7 repelling beads joined by 10 springs

Classical beads a to g move in three dimensions. Each of the springs ab, ad, ae, bc, cd, ce, cf, cg, de, fg has the energy r²/2, and each of the 21 pairs of beads adds 1/r, r being their distance. Springs can cross. Enclose the lowest energy E₀.

Bounds are rounded outwards (lower ones down, upper ones up), the best c down, and energies in other dimensions up. Unless stated otherwise, gaps come from the printed bounds.

For any w > 0, 1/r ≥ m(w) − wr²/2 with m = (3/2)w^(1/3), and equality at w = 1/r³. Giving each pair a weight w leaves Σ m(w) plus a quadratic form in the positions, with the matrix Ω = L − L(w), where L is the springs' graph Laplacian and L(w) that of the weights. So Ω ⪰ 0 proves E₀ ≥ Σ m(w).

Equal weights. The degrees are 3, 2, 5, 3, 3, 2, 2, and det(λ − L) = λ(λ − 2)(λ − 3)(λ − 4)(λ³ − 11λ² + 33λ − 21). Its lowest nonzero root, 0.8674, must cover the eigenvalue 7w of L(w), so w = 0.1239 (rounded down) and E₀ ≥ 15.70.

Paths. There are 10, 9, 2 pairs at graph distances D = 1, 2, 3. Try w = c/D³. By Cauchy–Schwarz a pair's r² is at most D times the sum of r² along a shortest path, so it loads each spring there by c/D², shared equally among such paths. The loads, divided by c, are
bc: 1 + (10/3)/4 + (2/3)/9 = 1.9074
cf cg: 1 + 3/4 + 1/9 = 1.8611
cd ce: 1 + (17/6)/4 + (2/3)/9 = 1.7824
ab: 1 + (4/3)/4 + (2/3)/9 = 1.4074
ad ae: 1 + (5/6)/4 + (2/3)/9 = 1.2824
de fg: 1
Loads up to 1 keep Ω ⪰ 0, so c ≈ 0.5243. The unrounded c gives m ≈ 1.2095, 0.6048, 0.4032 and E₀ ≥ 18.34. Testing Ω directly allows c = 0.5845, for 19.02.

Free weights. E is convex in the Gram matrix of the beads, so its minimum in 6 dimensions is easy to find, and its unrounded distances give the best w, here rounded down.
pairs | D | r | w | m | r in 3D
ab | 1 | 1.149 | 0.659 | 1.3053 | 1.15
ad ae | 1 | 1.091 | 0.77 | 1.3748 | 1.09
bc | 1 | 1.345 | 0.411 | 1.1152 | 1.34
cd ce | 1 | 1.259 | 0.5 | 1.1906 | 1.26
cf cg | 1 | 1.272 | 0.485 | 1.1785 | 1.27
de | 1 | 0.948 | 1.17 | 1.5806 | 0.95
fg | 1 | 0.962 | 1.12 | 1.5577 | 0.96
ac | 2 | 1.701 | 0.203 | 0.8816 | 1.70
bd be | 2 | 1.629 | 0.231 | 0.9204 | 1.63
bf bg | 2 | 2.355 | 0.0765 | 0.6368 | 2.36
df dg ef eg | 2 | 2.371 | 0.075 | 0.6326 | 2.28–2.47
af ag | 3 | 2.915 | 0.0403 | 0.5143 | 2.92
Ω has the diagonal 0.517, 0.315, 2.416, 0.179, 0.179, 0.128, 0.128, and exact elimination finds only the positive pivots 0.517, 0.09, 0.04, 0.005, 0.001, 0.004. So E₀ ≥ 20.601. Weights of 14 digits (<0.01 s) give 20.6101, and with the best of 150 descents in 3D,
20.6101 ≤ E₀ ≤ 20.6144.

Relative to the upper bound, the gap is 24% with equal weights, 11% with paths, 7.7% with the best c and 0.021% with free weights. The relaxed optimum spans 4 dimensions (numerically), with Σx² = 7.81, 1.64, 0.463, 0.449 along its principal axes. The trial has Σx² = 7.83, 1.64, 0.907. Of the gap, from unrounded values, 0.1% is the quadratic form Ω, and the tangents lose 99.9%, led by the row of df (99.2%). The best energies found in 1D (23.8573) and in 2D (20.9993) obey the same bound.